An atom without the Pauli principle: 17 bosons around a charge 34

In atomic units and in the continuum, 17 bosons of unit mass around a fixed charge 34 have H = Σ (pᵢ²/2 − 34/rᵢ) + Σ 1/rᵢⱼ, with 136 pairs. Bound the lowest energy E.

Final and intermediate bounds are rounded outwards (lower ones down, upper ones up), with their coefficients rounded in the safe direction. Gaps and percentages come from the printed numbers.

1. No repulsion. All 17 can be in 1s, so E ≥ −17·34²/2 = −9826.

2. Pair projections. Let Pᵢ project particle i on e^(−34r), outside which its energy is at least −289/2. Two particles in e^(−34r) have ⟨r₁₂⟩ = 35/544, so by Cauchy–Schwarz 1/rᵢⱼ ≥ (544/35)PᵢPⱼ. With n = Σ Pᵢ,
H ≥ −4913/2 − 867n/2 + (272/35)n(n − 1).
Raising n lowers this while n < 1785/64, so the worst n is 17: E ≥ −4913/2 − 14739/2 + 73984/35 = −269926/35 ≥ −7713.

3. Hulthén screening. With v = δ/(e^(δr) − 1), 17 bosons in the potential −34v have at least S = −(17/2)(34 − δ/2)² = −9826 + 289δ − 17δ²/8. A cloud with potential Q(1/r − v) turns p²/2 − 34/r into Q/34 of the screened operator plus 1 − Q/34 of the bare one, and each is filled separately. The kernel w = 1/r − v has a positive Fourier transform (Mathieu's inequality), and w(0) = δ/2. So the w-energy of 17 unit charges and a central −Q, self-energies included, isn't negative: Σ 1/rᵢⱼ ≥ QΣ w(rᵢ) − (17 + Q²)δ/4. Here and below, the rows show the best Q from a scan of integers, and a few others.
Q = 8: E ≥ (4/17)S − (13/17)·9826 − (17/4 + 64/4)δ ≥ −9826 + 47.75δ − 0.5δ², at least −8686 for δ = 48.
Q = 12: E ≥ (6/17)S − (11/17)·9826 − (17/4 + 144/4)δ ≥ −9826 + 61.75δ − 0.75δ², at least −8555 for δ = 41.
Q = 17: E ≥ (1/2)S − (1/2)·9826 − (17/4 + 289/4)δ ≥ −9826 + 68δ − 1.063δ², at least −8739 for δ = 32.

4. Onsager's inequality with a fitted potential. The kernel (1 − e^(−μr))/r < 1/r is positive definite, and completing its square about a potential u(r)/r with u(0) = 0 gives Σ 1/rᵢⱼ ≥ Σ u(rᵢ)/rᵢ − ½∫(u′² + u″²/μ²)dr − 17μ/2. Choose a positive orbital φ with the cusp 34, and read off the Φ = u/r that makes it the ground state of p²/2 − 34/r + Φ. The rows are at and near φ's optimized power.
For φ = y^0.3·e^(−28r) with y = 1/(1 + 20r), the level is −392 and Φ = 288y + 78y². Then u′ = 210y² + 156y³, u″ = −20(420y³ + 468y⁴) and dr = −dy/(20y²), so
∫u′² = (210²/3 + 210·78 + 0.8·78²)/20 ≤ 1798, ∫u″² = 20·(0.8·210² + 4·210·78 + 36·78²/7) ≤ 2642000,
and μ = 70 gives E ≥ −17·392 − 1798/2 − 2642000/(2·70²) − 595 ≥ −8428.
For φ = y^0.7·e^(−25.6r) with y = 1/(1 + 12r), the level is −327.68 and Φ = 315.84y + 85.68y². Then u′ = 230.16y² + 171.36y³, u″ = −12(460.32y³ + 514.08y⁴) and dr = −dy/(12y²), so
∫u′² = (230.16²/3 + 230.16·85.68 + 0.8·85.68²)/12 ≤ 3605, ∫u″² = 12·(0.8·230.16² + 4·230.16·85.68 + 36·85.68²/7) ≤ 1909000,
and μ = 60 gives E ≥ −17·327.68 − 3605/2 − 1909000/(2·60²) − 510 ≥ −8149.
For φ = y·e^(−24r) with y = 1/(1 + 10r), the level is −288 and Φ = 340y + 100y². Then u′ = 240y² + 200y³, u″ = −10(480y³ + 600y⁴) and dr = −dy/(10y²), so
∫u′² = (240²/3 + 240·100 + 0.8·100²)/10 = 5120, ∫u″² = 10·(0.8·240² + 4·240·100 + 36·100²/7) ≤ 1936000,
and μ = 60 gives E ≥ −17·288 − 5120/2 − 1936000/(2·60²) − 510 ≥ −8235.

5. A trial state. All 17 in e^(−ζr), where ⟨1/r₁₂⟩ = 5ζ/8, have ⟨H⟩ = 17ζ²/2 − 578ζ + 85ζ. At ζ = 29, E ≤ −17·29²/2 = −14297/2 ≤ −7148.

Result: −7713 ≤ E ≤ −7148. Relative to the trial energy's rise above step 1, 2678, the gaps are 21.1% (pair projections), 52.5% (Onsager, Hulthén cloud) and 37.4% (Onsager, fitted orbital). The best product state has −7179 (uncertified), 534 above the lower bound and 31 below the upper. For the power 0.7, the terms in μ come to about 775, or 77.4% of that bound's gap of 1001.

Second case. 17 bosons of unit mass around a fixed charge 51 have H = Σ (pᵢ²/2 − 51/rᵢ) + Σ 1/rᵢⱼ, with 136 pairs.

1. No repulsion. All 17 can be in 1s, so E ≥ −17·51²/2 = −44217/2 ≥ −22109.

2. Pair projections. Let Pᵢ project particle i on e^(−51r), outside which its energy is at least −2601/8. Two particles in e^(−51r) have ⟨r₁₂⟩ = 35/816, so by Cauchy–Schwarz 1/rᵢⱼ ≥ (816/35)PᵢPⱼ. With n = Σ Pᵢ,
H ≥ −44217/8 − 7803n/8 + (408/35)n(n − 1).
Raising n lowers this while n < 5355/128, so the worst n is 17: E ≥ −44217/8 − 132651/8 + 110976/35 ≥ −18938.

3. Onsager's inequality with a fitted potential. The kernel (1 − e^(−μr))/r < 1/r is positive definite, and completing its square about a potential u(r)/r with u(0) = 0 gives Σ 1/rᵢⱼ ≥ Σ u(rᵢ)/rᵢ − ½∫(u′² + u″²/μ²)dr − 17μ/2.
For φ = y^0.2·e^(−44.6r) with y = 1/(1 + 32r), the level is −994.58 and Φ = 490.24y + 122.88y². Then u′ = 367.36y² + 245.76y³, u″ = −32(734.72y³ + 737.28y⁴) and dr = −dy/(32y²), so
∫u′² = (367.36²/3 + 367.36·122.88 + 0.8·122.88²)/32 ≤ 3194, ∫u″² = 32·(0.8·367.36² + 4·367.36·122.88 + 36·122.88²/7) ≤ 11720000,
and μ = 110 gives E ≥ −17·994.58 − 3194/2 − 11720000/(2·110²) − 935 ≥ −19925.
For φ = y^0.4·e^(−43r) with y = 1/(1 + 20r), the level is −924.5 and Φ = 504y + 112y². Then u′ = 392y² + 224y³, u″ = −20(784y³ + 672y⁴) and dr = −dy/(20y²), so
∫u′² = (392²/3 + 392·112 + 0.8·112²)/20 ≤ 5259, ∫u″² = 20·(0.8·392² + 4·392·112 + 36·112²/7) ≤ 7262000,
and μ = 90 gives E ≥ −17·924.5 − 5259/2 − 7262000/(2·90²) − 765 ≥ −19560.
For φ = y^0.8·e^(−41.4r) with y = 1/(1 + 12r), the level is −856.98 and Φ = 512.64y + 103.68y². Then u′ = 408.96y² + 207.36y³, u″ = −12(817.92y³ + 622.08y⁴) and dr = −dy/(12y²), so
∫u′² = (408.96²/3 + 408.96·103.68 + 0.8·103.68²)/12 ≤ 8896, ∫u″² = 12·(0.8·408.96² + 4·408.96·103.68 + 36·103.68²/7) ≤ 4305000,
and μ = 80 gives E ≥ −17·856.98 − 8896/2 − 4305000/(2·80²) − 680 ≥ −20033.

4. A trial state. All 17 in e^(−ζr), where ⟨1/r₁₂⟩ = 5ζ/8, have ⟨H⟩ = 17ζ²/2 − 867ζ + 85ζ. At ζ = 46, E ≤ −17·46²/2 = −17986.

Result: −18938 ≤ E ≤ −17986. Relative to the trial energy's rise above step 1, 4123, the gaps are 23.1% (pair projections) and 38.2% (Onsager, fitted orbital). The best product state has −18016 (uncertified). For the power 0.4, the terms in μ come to about 1213, or 77.1% of that bound's gap of 1574.

Third case. 17 bosons of unit mass around a fixed charge 100 have H = Σ (pᵢ²/2 − 100/rᵢ) + Σ 1/rᵢⱼ, with 136 pairs.

1. No repulsion. All 17 can be in 1s, so E ≥ −17·100²/2 = −85000.

2. Pair projections. Let Pᵢ project particle i on e^(−100r), outside which its energy is at least −1250. Two particles in e^(−100r) have ⟨r₁₂⟩ = 7/320, so by Cauchy–Schwarz 1/rᵢⱼ ≥ (320/7)PᵢPⱼ. With n = Σ Pᵢ,
H ≥ −21250 − 3750n + (160/7)n(n − 1).
Raising n lowers this while n < 2625/32, so the worst n is 17: E ≥ −21250 − 63750 + 43520/7 = −551480/7 ≥ −78790.

3. Hulthén screening. With v = δ/(e^(δr) − 1), 17 bosons in the potential −100v have at least S = −(17/2)(100 − δ/2)² = −85000 + 850δ − 17δ²/8.
Q = 8: E ≥ (2/25)S − (23/25)·85000 − (17/4 + 64/4)δ ≥ −85000 + 47.75δ − 0.17δ², at least −81650 for δ = 140.
Q = 12: E ≥ (3/25)S − (22/25)·85000 − (17/4 + 144/4)δ ≥ −85000 + 61.75δ − 0.255δ², at least −81270 for δ = 120.
Q = 17: E ≥ (17/100)S − (83/100)·85000 − (17/4 + 289/4)δ ≥ −85000 + 68δ − 0.3613δ², at least −81810 for δ = 94.

4. Onsager's inequality with a fitted potential. The kernel (1 − e^(−μr))/r < 1/r is positive definite, and completing its square about a potential u(r)/r with u(0) = 0 gives Σ 1/rᵢⱼ ≥ Σ u(rᵢ)/rᵢ − ½∫(u′² + u″²/μ²)dr − 17μ/2.
For φ = y^0.1·e^(−93.5r) with y = 1/(1 + 65r), the level is −4371.125 and Φ = 1030.25y + 232.375y². Then u′ = 797.875y² + 464.75y³, u″ = −65(1595.75y³ + 1394.25y⁴) and dr = −dy/(65y²), so
∫u′² = (797.875²/3 + 797.875·232.375 + 0.8·232.375²)/65 ≤ 6782, ∫u″² = 65·(0.8·797.875² + 4·797.875·232.375 + 36·232.375²/7) ≤ 99360000,
and μ = 230 gives E ≥ −17·4371.125 − 6782/2 − 99360000/(2·230²) − 1955 ≥ −80600.
For φ = y^0.2·e^(−92r) with y = 1/(1 + 40r), the level is −4232 and Φ = 1056y + 192y². Then u′ = 864y² + 384y³, u″ = −40(1728y³ + 1152y⁴) and dr = −dy/(40y²), so
∫u′² = (864²/3 + 864·192 + 0.8·192²)/40 ≤ 11110, ∫u″² = 40·(0.8·864² + 4·864·192 + 36·192²/7) ≤ 58020000,
and μ = 200 gives E ≥ −17·4232 − 11110/2 − 58020000/(2·200²) − 1700 ≥ −79930.
For φ = y^0.4·e^(−91.2r) with y = 1/(1 + 22r), the level is −4158.72 and Φ = 996.16y + 135.52y². Then u′ = 860.64y² + 271.04y³, u″ = −22(1721.28y³ + 813.12y⁴) and dr = −dy/(22y²), so
∫u′² = (860.64²/3 + 860.64·135.52 + 0.8·135.52²)/22 ≤ 17200, ∫u″² = 22·(0.8·860.64² + 4·860.64·135.52 + 36·135.52²/7) ≤ 25380000,
and μ = 140 gives E ≥ −17·4158.72 − 17200/2 − 25380000/(2·140²) − 1190 ≥ −81140.

5. A trial state. All 17 in e^(−ζr), where ⟨1/r₁₂⟩ = 5ζ/8, have ⟨H⟩ = 17ζ²/2 − 1700ζ + 85ζ. At ζ = 95, E ≤ −17·95²/2 = −153425/2 ≤ −76710.

Result: −78790 ≤ E ≤ −76710. Relative to the trial energy's rise above step 1, 8290, the gaps are 25.1% (pair projections), 55.0% (Onsager, Hulthén cloud) and 38.8% (Onsager, fitted orbital). The best product state has −76740 (uncertified). For the power 0.2, the terms in μ come to about 2430, or 75.5% of that bound's gap of 3220.